Free energy of a mixed-spin Heisenberg cluster of seven sites

Quantum spins a, b, c, d, e, f of size 1/2 and g of size 5/2 have H = ΣJ S·S′ = 2 (a·b + a·f + c·d + d·e) + a·g + b·g + c·g + d·g + e·g + f·g. With ħ and Boltzmann's constant 1, bound F = −T ln Z at T = 2.

Bounds are rounded outwards (lower ones down, upper ones up), and the gaps between them come from the printed numbers.

There are 2⁶ × 6 = 384 states. With X = S(S + 1) = 3/4 and 35/4, the means mₙ of Hⁿ over them are m₁ = 0, m₂ = ΣJ²XX′/3 = (4×4×(3/4)² + 6×(3/4)×(35/4))/3 = 129/8 and, with four triangles, abg, afg, cdg and deg, m₃ = (2/3)ΣΠ(JX) − ΣJ³XX′/6 = (2/3)(4×315/32) − (459/8)/6 = 267/16. Exact integer traces give the next ones as 2645/4, 119605/64, 10090663/256, 94257289/512.

Adding angular momenta, 2 a·(b + f) ≥ −2, g·(a + b + c + d + e + f) ≥ −10 and 2 d·(c + e) ≥ −2, so H ≥ −14. Parallel spins give the ceiling 19/2.

Z/384 is the mean over the spectrum of φ(x) = exp(−(1/2)x), whose derivatives alternate in sign. A Gauss, Radau or Lobatto rule replaces the spectrum by a few weighted nodes with the same first K moments. It fixes none, one or both of those two ends as nodes, and the others are the roots of an orthogonal polynomial. By Hermite's remainder it overestimates Z if it has a node at −14, and otherwise underestimates it.
K = 2: Radau gives (129/1697) φ(−14) + 0.9240 φ(129/112) ≈ 83.36 + 0.52, so F ≥ −20.761.
   Radau gives (722/851) φ(−129/76) + (129/851) φ(19/2) ≈ 1.9824 + 0.0013, so F ≤ −13.271.
K = 3: Lobatto gives 0.028517 φ(−14) + 0.8603 φ(−42/55) + 0.1112 φ(19/2) ≈ 31.27 + 1.26 + 0.001, so F ≥ −18.866.
   Gauss, from the roots of 344x² − 356x − 5547, gives 0.5639 φ(−3.531) + 0.4361 φ(4.566) ≈ 3.296 + 0.044, so F ≤ −14.313.
K = 4: Radau, from the roots of 802332x² − 2206450x − 11352597, gives 0.0089652 φ(−14) + 0.64997 φ(−2.630) + 0.34106 φ(5.380) ≈ 9.832 + 2.421 + 0.023, so F ≥ −16.917.
   Radau, from the roots of 265404x² + 659140x − 2694633, gives 0.380101 φ(−4.66155) + 0.5623 φ(2.178) + 0.05759 φ(19/2) ≈ 3.9097 + 0.1892 + 0.0005, so F ≤ −14.722.
K = 5: Lobatto, from the roots of x² + 1.15631x − 11.1665, gives 0.0029706 φ(−14) + 0.456187 φ(−3.96943) + 0.4914 φ(2.813) + 0.04949 φ(19/2) ≈ 3.2577 + 3.3197 + 0.1204 + 0.0004, so F ≥ −15.705.
   Gauss, from the roots of x³ − 2.3841x² − 38.540x + 21.757, gives 0.2644 φ(−5.438) + 0.5819 φ(0.5501) + 0.1537 φ(7.272) ≈ 4.010 + 0.442 + 0.004, so F ≤ −14.889.
K = 6: Radau, from the roots of x³ − 4.264x² − 33.37x + 48.35, gives 0.0012118 φ(−14) + 0.33713 φ(−4.796) + 0.54182 φ(1.299) + 0.11984 φ(7.761) ≈ 1.329 + 3.709 + 0.283 + 0.002, so F ≥ −15.246.
   Radau, from the roots of x³ + 3.147754x² − 24.80180x − 34.40828, gives 0.161506 φ(−6.23906) + 0.50521 φ(−1.2658) + 0.2954 φ(4.357) + 0.03791 φ(19/2) ≈ 3.6558 + 0.9513 + 0.0334 + 0.0003, so F ≤ −14.971.

Twenty traces took 0.04 s. Gaps are relative to −T ln 384 − F, which is 3.10 at the last row's midpoint, and K = 11 is skipped.
K | F ≥ | F ≤ | gap
6 | −15.246 | −14.971 | 8.9%
7 | −15.045 | −14.988 | 1.8%
8 | −15.012 | −14.996 | 0.52%
9 | −14.9995 | −14.9972 | 0.074%
10 | −14.99815 | −14.99762 | 0.017%
12 | −14.997681 | −14.997668 | 0.00042%
13 | −14.99767053 | −14.99766953 | 3.2×10⁻⁵%
For the lower bound at K = 6, the bond-by-bond floor −33/2 gives −15.424, and the floor −8.01 from a certified diagonalization gives −15.031.

The susceptibility has χT = tr M²e^(−H/T)/Z, with M = ΣSᶻ. The same rules bound that trace, on the spectrum weighted by M², and it is divided by the opposite bound on Z. The mean of M² over all states is ΣX/3 = 53/12, that of M²H is (2/9)ΣJXX′ = 39/4, and higher powers of H give 8539/96, 31975/64, 888767/192, 9024351/256. With K = 12:
T | F ≥ | F ≤ | χT ≥ | χT ≤
8 | −48.562 | −48.561 | 3.345 | 3.346
4 | −25.594 | −25.593 | 2.562 | 2.563
2 | −14.998 | −14.997 | 1.628 | 1.629
1 | −10.645 | −10.636 | 0.88 | 0.91
1/2 | −10.35 | −9.03 | 0.03 | 19.53